Ground-state positivity for a multi-spin Ising model in a transverse field on an open chain of five sites

Each site has a spin ½ with Pauli matrices X, Y, Z, and a string is a product of these. Without a trial state, bound ⟨O⟩ from below in every ground state, for
  (a) H = Z₃Z₄Z₅ + 2Z₁Z₂Z₃ + 2Z₂Z₃Z₄ − 3X₁ − 3X₂ − X₃ − X₄ − 3X₅
    O = X₂
  (b) H = −Z₃Z₄Z₅ − Z₁Z₂Z₃ − 2Z₂Z₃Z₄ − 3X₁ − X₂ − X₃ − X₄ − 3X₅
    O = X₅
  (c) H = 2Z₃Z₄Z₅ + 2Z₁Z₂Z₃ + Z₂Z₃Z₄ − 2X₁ − X₂ − 4X₃ − X₄ − 2X₅
    O = X₁
  (d) H = −Z₃Z₄Z₅ − Z₁Z₂Z₃ − 3Z₂Z₃Z₄ − 3X₁ − 2X₂ − 2X₃ − 2X₄ − 3X₅
    O = X₂

Lower bounds are rounded down. Percentages come from the rounded numbers as printed.

(a) No operator A can lower a ground state's energy E₀, so ⟨A†[H, A]⟩ = ⟨A†(H − E₀)A⟩ ≥ 0. Write Re for the Hermitian part. Squares have nonnegative means in any state. Take
  A₁ = 9Z₂ − 5iY₂
    [H, A₁] = −20Z₁X₂Z₃ − 20X₂Z₃Z₄ + 54iY₂ − 30Z₂
    Re(A₁†[H, A₁]) = −540 − 100Z₁Z₂Z₃ − 100Z₂Z₃Z₄ + 636X₂
  A₂ = 5Y₂ + 3iZ₂ + 2iZ₁X₂Z₃ + 2iX₂Z₃Z₄
    A₂†A₂ = 42 − 30X₂ + 20Z₁Z₂Z₃ + 20Z₂Z₃Z₄ + 8Z₁Z₄
Let W = Re(A₁†[H, A₁]) + 5A₂†A₂, and compare it with O term by term:
operator | coefficient in W | in 486·O
X₂ | 636 + 5·(−30) = 486 | 486
Z₁Z₂Z₃ | −100 + 5·20 = 0 | 0
Z₂Z₃Z₄ | −100 + 5·20 = 0 | 0
Z₁Z₄ | 5·8 = 40 | 0
1 | −540 + 5·42 = −330 | 0
So 486·O = W + 330 − 40Z₁Z₄. As ⟨W⟩ ≥ 0 and no string's mean exceeds 1 in size, ⟨O⟩ ≥ (330 − 40)/486 = 145/243 ≥ 0.5967.

Numerically (uncertified) the mean is 0.881, of which the bound proves 68%.

(b) A commutator with H has mean 0 in any eigenstate. Take
  A₁ = 7Z₅ − 6iY₅ + Z₃Z₄
    [H, A₁] = 12Z₃Z₄X₅ − 36Z₅ + 2iY₃Z₄ + 2iZ₃Y₄ + 42iY₅
    Re(A₁†[H, A₁]) = −504 + 36Z₃Z₄Z₅ + 2X₃ + 2X₄ + 522X₅ − 12Y₃Z₄Y₅ − 12Z₃Y₄Y₅
  i[H, Z₃Z₄Y₅]/2 = −X₅ − Y₃Z₄Y₅ − Z₃Y₄Y₅ + 3Z₃Z₄Z₅, whose mean is 0
Let W = Re(A₁†[H, A₁]) − 12(i[H, Z₃Z₄Y₅]/2):
operator | in W | in 534·O
X₅ | 522 − 12·(−1) = 534 | 534
Z₃Z₄Z₅ | 36 − 12·3 = 0 | 0
X₃ | 2 | 0
X₄ | 2 | 0
Y₃Z₄Y₅ | −12 − 12·(−1) = 0 | 0
Z₃Y₄Y₅ | −12 − 12·(−1) = 0 | 0
1 | −504 | 0
So 534·O = W + 504 − 2X₃ − 2X₄. Thus ⟨O⟩ ≥ (504 − 2 − 2)/534 = 250/267 ≥ 0.9363.

Numerically the mean is 0.974, of which the bound proves 96%.

(c) Take
  A₁ = 4Z₁ − 3iY₁
    [H, A₁] = −12X₁Z₂Z₃ + 16iY₁ − 12Z₁
    Re(A₁†[H, A₁]) = −96 − 36Z₁Z₂Z₃ + 100X₁
  A₂ = 2 + 3Z₁Z₂Z₃ − 2iY₁Z₂Z₃
    A₂†A₂ = 17 + 12Z₁Z₂Z₃ − 12X₁
Let W = Re(A₁†[H, A₁]) + 3A₂†A₂:
operator | in W | in 64·O
X₁ | 100 + 3·(−12) = 64 | 64
Z₁Z₂Z₃ | −36 + 3·12 = 0 | 0
1 | −96 + 3·17 = −45 | 0
So 64·O = W + 45. As ⟨W⟩ ≥ 0, ⟨O⟩ ≥ 45/64 ≥ 0.7031.

Numerically the mean is 0.949, of which the bound proves 74%.

(d) Take
  A₁ = 2Z₂ − iY₂
    [H, A₁] = 2Z₁X₂Z₃ + 6X₂Z₃Z₄ + 8iY₂ − 4Z₂
    Re(A₁†[H, A₁]) = −16 + 2Z₁Z₂Z₃ + 6Z₂Z₃Z₄ + 20X₂
  A₂ = 9Y₂ + 4iZ₂ − 2iZ₁X₂Z₃ − 6iX₂Z₃Z₄
    A₂†A₂ = 137 − 72X₂ − 36Z₁Z₂Z₃ − 108Z₂Z₃Z₄ + 24Z₁Z₄
Let W = 18Re(A₁†[H, A₁]) + A₂†A₂:
operator | in W | in 288·O
X₂ | 18·20 − 72 = 288 | 288
Z₁Z₂Z₃ | 18·2 − 36 = 0 | 0
Z₂Z₃Z₄ | 18·6 − 108 = 0 | 0
Z₁Z₄ | 24 | 0
1 | 18·(−16) + 137 = −151 | 0
So 288·O = W + 151 − 24Z₁Z₄. Thus ⟨O⟩ ≥ (151 − 24)/288 = 127/288 ≥ 0.4409.

Numerically the mean is 0.878, of which the bound proves 50%.